A quantum Hall bilayer at total filling 1 of a Landau level that is 75% n = 1 and 25% n = 0, with softened Coulomb repulsion

Spin-polarized electrons, half in each of two infinite planes, are confined to a Landau level that is 75% n = 1 and 25% n = 0, at total filling ν = 1, with no tunnelling. Lengths are in magnetic lengths ℓ, and energies in e²/ℓ. The Coulomb law is softened over a length 0.6. The pair potential is v(r) = 1/√(r² + 0.36), with transform v̂(k) = 2π exp(−0.6k)/k. The level's form factor is F = 1 − (3/8)x, with x = k². Between the layers it is v_o = v(√(r² + d²)), for separations d = 0.2, 0.8 and 2. We bound ε, the least interaction energy per particle less the uniform mean field, in this projected model.

Bounds are rounded outwards: lower ones and their terms down, and upper ones (the trial states' energies) up. Gaps and percentages come from the printed numbers.

A particle has on average aₘ ≥ 0 partners of relative angular momentum m in its own layer, and bₘ ≥ 0 in the other. The guiding centres Rⱼ have three nonnegative structure factors s = ⟨|Σⱼσⱼ exp(ik·Rⱼ)|²⟩/N, averaged over angles. In s₊, σ = 1 and the mean density's peak is removed; in s₋, σ = ±1 by layer; and in sₓ, σ flips the layer. With [f] = ∫s f exp(−x/2) dx, x = k² and Laguerre's Lₘ(x),

aₘ = 1 − 2(−1)ᵐ + ([Lₘ]₊ + [Lₘ]₋)/2, bₘ = 1 + ([Lₘ]₊ − [Lₘ]₋)/2, [Lₘ]ₓ = (−1)ᵐ(2 − bₘ).

The last relation holds because swapping a pair's labels is, by the statistics, swapping its positions. Likewise aₘ = 0 for even m. With U_± = F²(v̂ ± v̂_o)/(8π), ε = ε₀ + ([U₊]₊ + [U₋]₋)/2, where ε₀ = −½∫(U₊ + U₋) exp(−x/2) dx = −0.296750, rounded down. Since s ≥ 0, any W ≤ U has [W] ≤ [U], and any Y ≥ 0 has [Y] ≥ 0. A certificate is a W whose moment the constraints bound from below. Interval arithmetic proves each inequality for all x > 0.

d = 0.2.
W₊ = 0.000306L₀ − 0.000002L₁ + 0.000403L₂ + 0.0000005L₃ − 0.000051L₄ + 0.0000005L₅ = 0.000657 − 0.000604x + 0.0001035x²/2 + 0.0001985x³/6 − 0.0000485x⁴/24 − 0.0000005x⁵/120 ≤ U₊
W₋ = 0.000258L₀ + 0.000002L₁ + 0.000285L₂ − 0.0000005L₃ − 0.00005L₄ + 0.0000005L₅ = 0.000495 − 0.000373x − 0.0000115x²/2 + 0.0001955x³/6 − 0.0000475x⁴/24 − 0.0000005x⁵/120 ≤ U₋
Y = 0.000003L₀ − 0.000004L₁ + 0.000002L₂ + 0.000001L₃ + 0.000001L₄ = 0.000003 − 0.000007x + 0.000011x²/2 − 0.000005x³/6 + 0.000001x⁴/24 ≥ 0

x | 0.5 | 0.7 | 1 | 2 | 3 | 4 | 9 | 11.3
U₊ | 0.3019 | 0.1941 | 0.1055 | 0.0092 | 0.0016 | 0.0182 | 0.1482 | 0.1967
W₊ | 0.0004 | 0.0003 | 0.0001 | −0.0001 | 0.00004 | 0.0007 | 0.0100 | 0.0145
U₋ | 0.0035 | 0.0026 | 0.0017 | 0.0002 | 0.00004 | 0.0006 | 0.0072 | 0.0107
W₋ | 0.0003 | 0.0002 | 0.0001 | −0.00005 | 0.00004 | 0.0005 | 0.0072 | 0.0095
Y | 8×10⁻⁷ | 5×10⁻⁷ | 7×10⁻⁷ | 5×10⁻⁶ | 0.00001 | 0.00002 | 0.0001 | 0.0001

So [W₊]₊ + [W₋]₋ − [Y]ₓ = 0.002282 − 0.001314ν + 0.000051b₀ + 0.00012b₂ + 0.000001a₅, and ε ≥ −0.296750 + 0.000484 = −0.296266.

d = 0.8.
W₊ = 0.00215L₀ + 0.00225L₂ − 0.0005L₄ = 0.0039 − 0.0025x − 0.00075x²/2 + 0.002x³/6 − 0.0005x⁴/24 ≤ U₊
W₋ = 0.00205L₀ + 0.00205L₂ − 0.0005L₄ = 0.0036 − 0.0021x − 0.00095x²/2 + 0.002x³/6 − 0.0005x⁴/24 ≤ U₋

x | 0.5 | 1.3 | 2 | 2.9 | 4 | 9.1 | 10.7 | 15
U₊ | 0.2678 | 0.0475 | 0.0074 | 0.0006 | 0.0136 | 0.1026 | 0.1238 | 0.1639
W₊ | 0.0026 | 0.0007 | −0.0003 | 0.0002 | 0.0039 | 0.0584 | 0.0695 | −0.0477
U₋ | 0.0376 | 0.0106 | 0.0020 | 0.0002 | 0.0052 | 0.0553 | 0.0711 | 0.1065
W₋ | 0.0025 | 0.0007 | −0.0002 | 0.0002 | 0.0036 | 0.0535 | 0.0620 | −0.0645

So [W₊]₊ + [W₋]₋ = 0.015 − 0.0078ν + 0.0001b₀ + 0.0002b₂, and ε ≥ −0.29675 + 0.00360 = −0.29315.

d = 2.
W₊ = 0.00311L₀ − 0.000005L₁ + 0.00301L₂ − 0.00078L₄ + 0.000005L₅ = 0.00534 − 0.00292x − 0.00162x²/2 + 0.00307x³/6 − 0.000755x⁴/24 − 0.000005x⁵/120 ≤ U₊
W₋ = 0.00311L₀ + 0.000005L₁ + 0.00297L₂ − 0.00078L₄ + 0.000005L₅ = 0.00531 − 0.00285x − 0.00166x²/2 + 0.00307x³/6 − 0.000755x⁴/24 − 0.000005x⁵/120 ≤ U₋
Y = 0.00001L₀ − 0.00001L₁ + 0.00001L₂ = 0.00001 − 0.00001x + 0.00001x²/2 ≥ 0

x | 0.5 | 1 | 1.6 | 2.8 | 4 | 9.2 | 10.4 | 15
U₊ | 0.2060 | 0.0657 | 0.0171 | 0.0001 | 0.0099 | 0.0810 | 0.0949 | 0.1356
W₊ | 0.0037 | 0.0021 | 0.0005 | 0.0001 | 0.0054 | 0.0802 | 0.0898 | −0.1181
U₋ | 0.0994 | 0.0415 | 0.0126 | 0.0001 | 0.0089 | 0.0793 | 0.0934 | 0.1348
W₋ | 0.0037 | 0.0021 | 0.0005 | 0.0001 | 0.0053 | 0.0792 | 0.0884 | −0.1215
Y | 6×10⁻⁶ | 5×10⁻⁶ | 7×10⁻⁶ | 0.00002 | 0.0001 | 0.0003 | 0.0004 | 0.0010

So [W₊]₊ + [W₋]₋ − [Y]ₓ = 0.0212 − 0.01068ν + 0.00001b₀ + 0.00005b₂ + 0.00001a₅, and ε ≥ −0.29675 + 0.00526 = −0.29149.

Upper bounds come from Hartree–Fock states. In a coherent one every electron is in the layers' even superposition, and in a staggered one each layer has its own shifted copy of the pattern.

State | d = 0.2 | d = 0.8 | d = 2
coherent uniform occupation | −0.29452 | −0.2734 | −0.2356
staggered stripes | −0.28081 (period 15.1) | −0.2602 (period 5.7) | −0.2572 (period 4.7)
staggered triangular Wigner crystal | −0.26187 | −0.2616 | −0.2615
staggered square Wigner crystal | −0.26218 | −0.2622 | −0.2621
staggered square crystal of 2-particle bubbles | −0.26496 | −0.2631 | −0.2609

Optimized lower bounds follow, first from the pair constraints up to a given m, and last with one group of them left out.

Constraints | d = 0.2 | d = 0.8 | d = 2 | Time
s ≥ 0 alone | −0.29675 | −0.2968 | −0.2968 | –
m ≤ 1 | −0.29675 | −0.2968 | −0.2968 | 0.08 s
m ≤ 3 | −0.29641 | −0.2943 | −0.2932 | 0.1 s
m ≤ 5 | −0.29626 | −0.2931 | −0.2915 | 0.2 s
m ≤ 7 | −0.29622 | −0.2928 | −0.2915 | 0.2 s
m ≤ 11 | −0.29619 | −0.2926 | −0.2909 | 0.4 s
m ≤ 15 | −0.29619 | −0.2926 | −0.2909 | 0.4 s
m ≤ 19 | −0.29618 | −0.2926 | −0.2909 | 0.5 s
m ≤ 19 without the statistics' zeros | −0.29620 | −0.2938 | −0.2931 | –
m ≤ 18 without aₘ ≥ 0 | −0.29619 | −0.2926 | −0.2909 | –
m ≤ 19 without bₘ ≥ 0 | −0.29621 | −0.2927 | −0.2909 | –
m ≤ 19 without sₓ ≥ 0 | −0.29624 | −0.2927 | −0.2909 | –

With gaps relative to the best trial energy:
At d = 0.2, −0.29618 ≤ ε ≤ −0.29452 (0.56%).
At d = 0.8, −0.2926 ≤ ε ≤ −0.2734 (7.0%).
At d = 2, −0.2909 ≤ ε ≤ −0.2621 (11%), so the coherent uniform state (Halperin's 111) isn't the ground state.

The first amplitudes at the relaxations' optima are uncertified, and 0 means under 0.0005.

m | 0 | 1 | 2 | 3 | 4 | 5 | 6 | 7
pseudopotential Vₘ in a layer | 0.515 | 0.409 | 0.347 | 0.290 | 0.251 | 0.225 | 0.205 | 0.190
d = 0.2, Vₘ across | 0.509 | 0.406 | 0.345 | 0.289 | 0.251 | 0.224 | 0.205 | 0.189
d = 0.2, aₘ | 0 | 0.77 | 0 | 2.16 | 0 | 3.68 | 0 | 2.33
d = 0.2, bₘ | 0 | 3.23 | 0 | 1.84 | 0.01 | 0.29 | 0.15 | 1.18
d = 0.8, Vₘ across | 0.449 | 0.371 | 0.318 | 0.275 | 0.243 | 0.219 | 0.201 | 0.187
d = 0.8, aₘ | 0 | 0.72 | 0 | 2.14 | 0 | 4.44 | 0 | 1.28
d = 0.8, bₘ | 0.33 | 2.65 | 0 | 1.65 | 0.70 | 0.01 | 0.18 | 1.52
d = 2, Vₘ across | 0.327 | 0.288 | 0.258 | 0.234 | 0.214 | 0.198 | 0.185 | 0.174
d = 2, aₘ | 0 | 0.73 | 0 | 2.11 | 0 | 4.50 | 0 | 1.21
d = 2, bₘ | 0.37 | 2.57 | 0 | 1.68 | 0.69 | 0.01 | 0.37 | 1.40